The saturation field of a spin-½ Heisenberg strip with three sites, one heptagon and one octagon per cell

Each cell n ∈ ℤ has spins aₙ, bₙ and cₙ of length ½ (ħ = 1), and

H = H₀ − h Sᶻ_total, with H₀ = Σₙ [aₙ·bₙ + aₙ·bₙ₊₁ + bₙ·cₙ + cₙ·aₙ₊₂].

Bracket h_sat, the least h at which the polarized state is a ground state.

Upper bounds are rounded up.

The polarized state has ⟨H₀⟩ = 1 per cell. A magnon (one spin lowered by a step) of momentum k costs an eigenvalue of h + T, where the Hermitian matrix T has

T_aa = −1.5, T_bb = −1.5, T_cc = −1, T_ab = 0.5 (1 + e^(ik)), T_ac = 0.5 e^(−2ik), T_bc = 0.5.

With u = cos k, det(h + T) = (h + u − 1)(h² − uh − 3h + u² + 1.5u + 1.25). This is h(h − 1.5)(h − 2.5) at k = 0 and (h − 2)(h − 0.5)(h − 1.5) at k = π. Over all k, the largest root in h occurs at k ≈ 0.304π. Below it a magnon lowers the energy, so h_sat ≥ h₁ = (9 + 4√3)/6 ≈ 2.65470.

For each spin let ν = ½ − Sᶻ and β = S⁺. Then, summing the quadratic form over sites, H = const + β†(h + T)β + V, with

V = Σₙ [ν(aₙ)ν(bₙ) + ν(aₙ)ν(bₙ₊₁) + ν(bₙ)ν(cₙ) + ν(cₙ)ν(aₙ₊₂)].

Every part is nonnegative at h₁, so h_sat = h₁ exactly.

For comparison, H is the sum of the translates of

K = (1/2) (a₂·b₂ + a₃·b₃) + a₂·b₃ + b₂·c₂ + c₁·a₃ − h[(1/2) (aᶻ₂ + aᶻ₃ + bᶻ₂ + bᶻ₃ + cᶻ₁ + cᶻ₂)],

whose polarized state lies below all its states with 1, 2, 3 and 4 magnons beyond h ≈ 2.823, 2.532, 2.202 and 1.266 respectively (no larger number needs more than the highest of these), so h_sat ≤ 2.823. Adding to K the best terms that cancel between translates gives 2.65471.

With coupling g on cₙ·aₙ₊₂, the cluster a₁…b₃ confirms each h₁ as h_sat to 0.00001:

g | h₁ | reached at
−1 | (2 + √7)/2 ≈ 2.3229 | k = 0
0.25 | (13 + √37)/8 ≈ 2.3853 | k = 0
0.5 | 2.4398 | k ≈ 0.230π
1.5 | 2.9491 | k ≈ 0.327π
2 | 3.3023 | k ≈ 0.338π
3 | 4.1225 | k ≈ 0.347π